A Delsarte–Yudin test of the axes through an eigenspace embedding of the folded 6-cube as a ground state of exp(−2r²) on ℝP¹⁴

N = 32 undirected axes in ℝ¹⁵ act as classical particles. Two at an angle θ have the distance r = sin θ. The energy E sums exp(−2r²) over all 496 pairs, and E₀ is its minimum. The candidate is the axes through the vertices of the folded 6-cube, which is distance-regular with intersection array {6, 5, 4; 1, 2, 6}, projected on the eigenspace −2 of its adjacency matrix and normalized.

Bounds are rounded outwards (lower ones down, upper ones up). Unlike other decimals, differences from a bound (also as percentages) use its printed value.

A vertex has 6, 15, 10 others at graph distances 1, 2, 3. The eigenvalue equation for the inner products t_i at distance i reads 6t₁ = −2, 1 + 5t₂ = −2t₁, 2t₁ + 4t₃ = −2t₂, so they are −1/3, −1/15, 1/5. Their squares sum to 32/15 over all vertices, which confirms the dimension 32/(32/15) = 15. For axes these inner products are squared.

With t = cos²θ, a pair has f(t) = exp(2t − 2). The zonal polynomials of ℝP¹⁴ are P₁ = (15t − 1)/14, P₂ = (323t² − 102t + 3)/224, P₃ = (3059t³ − 1995t² + 285t − 5)/1344, P₄ = (3105t⁴ − 3220t³ + 966t² − 84t + 1)/768, P₅ = (310155t⁵ − 450225t⁴ + 217350t³ − 40250t² + 2415t − 21)/39424, … Decimals are calculated from unrounded values, and then rounded.
t | partners n | f | P₁ | P₂ | P₃ | P₄ | P₅
1/225 | 15 | 0.1365436 | −1/15 | 577/50625 | −0.0028069 | 0.00084045 | −0.00028010
1/25 | 10 | 0.146607 | −1/35 | −11/4375 | 277/109375 | −103/78125 | 0.00060850
1/9 | 6 | 0.1690133 | 1/21 | −11/567 | 71/15309 | −1/2187 | −569/1515591
So E/N = ½ Σ n f = 2.264152. The candidate's structure factors S_k = 1 + Σ n P_k are S₁ = 0, S₂ = 4864/4725, S₃ = 1.0110, S₄ = 454112/455625, S₅ = 0.99963, so it's a 1-design. Any configuration's S_k are sums of squares, and for h = Σ c_k P_k,
2E/N = 32c₀ − h(1) + Σ n (f − h) + Σ_(k≥1) c_k S_k.
A bound needs h ≤ f and c₁, c₂, … ≥ 0.

Interpolating f at its own 1/225, 1/225, 1/25, 1/25, 1/9, 1/9 gives Newton coefficients 0.1365436, 0.2730873, 0.2796772, 0.1886717, 0.09778775, 0.04005552, and h = 0.1572319 + 0.3560038 P₁ + 0.2977065 P₂ + 0.1343555 P₃ + 0.03658741 P₄ + 0.005091483 P₅. It proves E₀/N ≥ 2.0222, and misses the candidate by (c₂S₂ + c₃S₃ + c₄S₄ + c₅S₅)/2 ≈ 0.242.

With S₁ = 0 the 31 partners have the mean t = 17/465, so Jensen's inequality suggests a tangent nearby. At t = 1/27, f = 0.1457407 and f′ = 0.2914815, so the tangent is h = 0.1543772 + 0.2720494 P₁. The slack f − h = (t − 1/27)² f⁽²⁾(ξ)/2 is nonnegative, like every derivative of f. Hence E₀/N ≥ (32c₀ − h(1))/2 ≈ (32 × 0.1543772 − 0.4264266)/2, and
2.25682 ≤ E₀/N ≤ 2.26416.

These bounds differ by 0.00734, which is 4.2% of the 0.173 saved over random positions. Of the slack, 31.0% comes from t = 1/225, 0.2% from t = 1/25 and 68.8% from t = 1/9. The candidate is not a ground state: numerical descent reaches a verified E/N ≤ 2.25747, which is below the candidate's E/N by 0.00668, or 91% of the gap. So 2.25682 ≤ E₀/N ≤ 2.25747.